Barta's bound for the XXZ model on a triangulated polyhedron with 18 vertices

For 18 spins 1/2, H = Σ (−SᵢˣSⱼˣ − SᵢʸSⱼʸ + SᵢᶻSⱼᶻ) over 48 bonds: the path 1–2–…–18, 1–3, 1–4, 1–10, 1–11, 2–8, 2–9, 2–10, 3–5, 3–8, 4–6, 4–11, 4–15, 5–7, 5–8, 6–15, 6–16, 7–16, 7–18, 8–18, 9–12, 9–13, 9–18, 10–12, 11–14, 11–15, 12–14, 13–17, 13–18, 14–17, 15–17, 16–18. Bound the lowest energy E with total Sᶻ = 0, and the step from E to the lowest energy with Sᶻ = 1.

Bounds are rounded outwards (lower ones down, upper ones up) unless marked “about”. Errors and the step's range come from the printed bounds.

Every exchange element is −1/2, though the graph has odd loops, so E ≥ min Hψ/ψ for any ψ > 0 on the 48,620 configurations with 9 spins down. If a counts antiparallel bonds, ψ = 1 has Hψ/ψ = 12 − a. As a is at most 32 and averages 48×2×9×9/(18×17) = 432/17, −20 ≤ E ≤ −13.411.

Take ψ = tᵃ with t = 1.16. Exchanging an antiparallel bond's spins adds −½t^(the change in a) to the diagonal energy. The worst configuration at each a:
a | configurations | down spins of the worst | Hψ/ψ
32 | 204 | {2,3,4,7,9,11,13,14,16} | −4 − ½(4 + 8t⁻¹ + 12t⁻² + 8t⁻³) ≥ −16.470
31 | 876 | {1,4,5,7,9,10,13,14,16} | −3.5 − ½(2t + 7 + 8t⁻¹ + 8t⁻² + 4t⁻³ + 2t⁻⁴) ≥ −16.415
30 | 2356 | {2,3,4,7,9,12,13,15,16} | −3 − ½(2t + 13 + 8t⁻¹ + 2t⁻² + 4t⁻³ + t⁻⁴) ≥ −16.409
29 | 4176 | {2,4,5,6,9,10,13,14,16} | −2.5 − ½(3t² + 5t + 7 + 5t⁻¹ + 6t⁻² + 2t⁻³ + t⁻⁴) ≥ −16.220
28 | 5352 | {1,2,4,6,7,9,13,14,15} | −2 − ½(2t² + 6t + 12 + 6t⁻¹ + 2t⁻²) ≥ −16.155
27 | 5948 | {1,2,3,6,7,12,13,14,16} | −1.5 − ½(18t + 9) ≥ −16.440
26 | 6624 | {2,3,4,6,9,12,13,15,16} | −1 − ½(t⁴ + 6t² + 10t + 9) ≥ −16.243
25 | 5916 | {2,6…11,14,15} | −0.5 − ½(t⁴ + 3t³ + 8t² + 5t + 5 + 2t⁻¹ + t⁻²) ≥ −15.763
24 | 5044 | {2,4,5,6,9,10,12,13,15} | −½(t⁶ + 3t⁴ + t³ + 4t² + 8t + 5 + t⁻¹ + t⁻²) ≥ −15.349
23 | 4116 | {1,4,5,6,7,9,10,12,13} | 0.5 − ½(t⁵ + 4t⁴ + t³ + 6t² + 7t + 3 + t⁻¹) ≥ −14.980
22 | 2796 | {4,5,6,8,9,11,12,14,15} | 1 − ½(4t⁵ + 2t⁴ + 2t³ + 8t² + 2t + 4t⁻¹) ≥ −14.839
21 | 2076 | {1,4,5,6,7,10,11,12,13} | 1.5 − ½(t⁵ + 5t⁴ + 7t³ + 5t² + t + t⁻¹ + t⁻²) ≥ −14.287
20 | 1248 | {2…6,8,9,12,13} | 2 − ½(8t⁴ + 4t³ + 4t² + 2t + 2) ≥ −13.216
19 | 756 | {4…8,11,12,14,15} | 2.5 − ½(5t⁵ + 4t⁴ + 4t³ + 5t² + t⁻¹) ≥ −13.289
18 | 568 | {4,5,6,7,10,11,12,14,15} | 3 − ½(6t⁵ + 6t⁴ + 4t³ + 2) ≥ −12.855
17 | 276 | {2,3,5…10,12} | 3.5 − ½(t⁶ + 4t⁵ + 4t⁴ + 3t³ + 4t² + t) ≥ −11.153
16 | 168 | {1,2,3,4,6,10,11,15,16} | 4 − ½(10t⁵ + 2t⁴ + 4t²) ≥ −11.004
15 | 48 | {1,2,3,5,7,8,9,10,12} | 4.5 − ½(t⁶ + 3t⁵ + 4t⁴ + 3t³ + 2t² + 2t) ≥ −8.337
14 | 60 | {1…6,10,11,15} | 5 − ½(6t⁵ + 4t⁴ + 4t³) ≥ −8.045
13 | 12 | {1…8,10} | 5.5 − ½(2t⁶ + 4t⁵ + 5t⁴ + 2t) ≥ −6.824
So E ≥ −16.470. Raising t worsens the row a = 27, and lowering it a = 32. Numerically, those values of a hold 13% and 3.6% of the true state's weight.

For comparison, H is half the sum of the stars of 5 and 6 bonds around every site, with the minima −(5 + 2)/4 and −(6 + 2)/4, so E ≥ ½(−12×1.75 − 6×2) = −16.5.

The eigenvector certifies −15.19963 ≤ E ≤ −15.19962. Barta's and Rayleigh's bounds, each optimized, with parameters counted after symmetry and errors relative to that upper end:
  tᵃ (1 parameter, 0.1 s): −16.451 (8.2%) and −15.111 (0.58%)
  a factor per bond (6 parameters, 0.1 s): −16.248 (6.9%) and −15.123 (0.50%)
  + pairs at distance 2 (14 parameters, 0.2 s): −15.791 (3.9%) and −15.189 (0.070%)
  + all pairs (17 parameters, 0.3 s): −15.640 (2.9%) and −15.1938 (0.038%)
Rayleigh's best t is about 1.240, and at its unrounded value Barta's bound is about −18.1.

With 8 spins down, such functions give [−15.326, −14.8468]. So by them alone the step lies between −15.326 + 15.1938 = −0.1322 and −14.8468 + 15.64 = 0.7932, which doesn't even show its sign. That sector's eigenvector certifies [−14.85180, −14.85179], and the two eigenvectors narrow the difference to [0.34782, 0.34784].